A donor and its image at an impenetrable interface

Let r₁ and r₂ be the distances from z = −3 and z = 3 on the axis. An electron is kept to z > 0, with ψ = 0 on the boundary and H = −½∇² − 0.5/r₁ − 1/r₂ (its own image is neglected), in effective atomic units. Enclose E, the lowest level that is odd in y, in the continuum (y, z) plane.

Bounds are rounded outwards (lower ones down, upper ones up), as are the least and greatest ratios before they are added. Gaps come from the printed numbers.

Removing the wall and merging the charges gives E ≥ −1/2. Dropping the image and moving the wall up to the nucleus instead gives E ≤ −2/25.

With ξ, η = (r₁ ± r₂)/6 and ψ = y f(ξ)g(η), 2r₁r₂(H − ε)ψ/ψ = α(ξ) + β(η), where
  αf = (1 − ξ²)f″ − 3ξf′ − (18εξ² + 9ξ)f,
  βg = (η² − 1)g″ + 3ηg′ + (18εη² − 3η)g.
For positive f and g that vanish at the wall, min α + min β ≥ 0 proves E ≥ ε, and max α + max β ≤ 0 proves E ≤ ε, since (H − ε)ψ/ψ then has one sign (Barta). Write ε = −p²/18. Put t = (ξ − 1)/(ξ + 1) in f and η = 1 − t in g, with derivatives in t from now on. The form f = e^(−pξ)(ξ + 1)^σ u(t), with σ = 4.5/p − 1.5, keeps α bounded. When a quotient's numerator and denominator are expanded in t^j(1 − t)^(n − j), it is a weighted mean of the ratios of their coefficients.

At p = 2.24:
  392αu = −(392t − 784t² + 392t³)u″ − (588 − 3897.32t − 203t²)u′ + (773.8892 − 201.28125t)u,
  u = 13 + t,
  α = (9472.5596 + 2054.55295t + 1.71875t²)/[392(13 + t)],
  with ratios 9472.5596/5096 ≈ 1.859, 20999.67215/10584 ≈ 1.984, 11528.8313/5488 ≈ 2.101.
  βg = −(2t − t²)g″ − (3 − 3t)g′ − (8.0176 − 13.0352t + 5.0176t²)g, and a finite β needs g″(1) = 0,
  g = (1 − t)(46 − 49t + 41t² − 20t³ + 9t⁴ − 3t⁵ + t⁶) = 46 − 95t + 90t² − 61t³ + 29t⁴ − 12t⁵ + 4t⁶ − t⁷,
  β = (−83.8096 + 92.4816t − 97.256t² + 82.6576t³ − 40.584t⁴ + 7.7216t⁵ − 29.2816t⁶ + 28.088t⁷ − 5.0176t⁸)/(46 − 49t + 41t² − 20t³ + 9t⁴ − 3t⁵ + t⁶),
  with ratios −83.8096/46 ≈ −1.822, −577.9952/319 ≈ −1.812, −1796.5536/986 ≈ −1.822, −3252.1024/1773 ≈ −1.834, −3715.952/2029 ≈ −1.831, −2729.64/1514 ≈ −1.803, −1286.44/720 ≈ −1.787, −363/200 ≈ −1.815, −45/25 ≈ −1.800.
Since 1.85 − 1.84 > 0, E ≥ −0.27876.

At p = 2.21:
  48841αu = −(48841t − 97682t² + 48841t³)u″ − (73261.5 − 477059.44t − 27956.5t²)u′ + (83508.4081 − 27136.5t)u,
  u = 17 + t,
  α = (1346381.4377 + 99247.3481t + 820t²)/[48841(17 + t)],
  with ratios 1346381.4377/830297 ≈ 1.622, 2792010.2235/1709435 ≈ 1.633, 1446448.7858/879138 ≈ 1.645.
  βg = −(2t − t²)g″ − (3 − 3t)g′ − (7.8841 − 12.7682t + 4.8841t²)g,
  g = (1 − t)(33 − 35t + 29t² − 13t³ + 4t⁴) = 33 − 68t + 64t² − 42t³ + 17t⁴ − 4t⁵,
  β = (−56.1753 + 57.2941t − 82.7012t² + 155.7146t³ − 199.1619t⁴ + 114.5661t⁵ − 19.5364t⁶)/(33 − 35t + 29t² − 13t³ + 4t⁴),
  with ratios −56.1753/33 ≈ −1.702, −279.7577/163 ≈ −1.716, −638.8602/349 ≈ −1.831, −725.6552/413 ≈ −1.757, −497.9138/284 ≈ −1.753, −198/108 ≈ −1.833, −30/18 ≈ −1.667.
Since 1.65 − 1.66 < 0, E ≤ −0.27133.

Polynomials fitted to flatten α and β do better, and are checked exactly. Numerical solutions guide the fits and each ε. The ranges are taken at ε ≈ E, and gaps are relative to the free level's binding 2/9 for charge 1.
degree | range of α | range of β | lower | upper | relative gap | seconds
2 | 2.7e-6 | 8.0 | −0.51 | −0.12 | 1.8 | 0.2
3 | 8.8e-8 | 0.74 | −0.310 | −0.268 | 0.19 | 0.2
4 | 4.2e-9 | 0.57 | −0.291 | −0.265 | 0.12 | 0.2
6 | 2.3e-11 | 0.015 | −0.27608 | −0.27549 | 0.0027 | 0.2
8 | 2.3e-13 | 5.0e-4 | −0.275803 | −0.275782 | 9.5e-5 | 0.2
11 | 2.6e-15 | 3.5e-6 | −0.27579277 | −0.27579262 | 6.8e-7 | 0.2
α and β approach the separation constants 1.789 and −1.789 (uncertified).

Varying the nucleus's z:
nucleus's z | lower | upper
2.1 | −0.26588 | −0.26587
2.7 | −0.27434 | −0.27433
3 | −0.27580 | −0.27579
4.2 | −0.27296 | −0.27295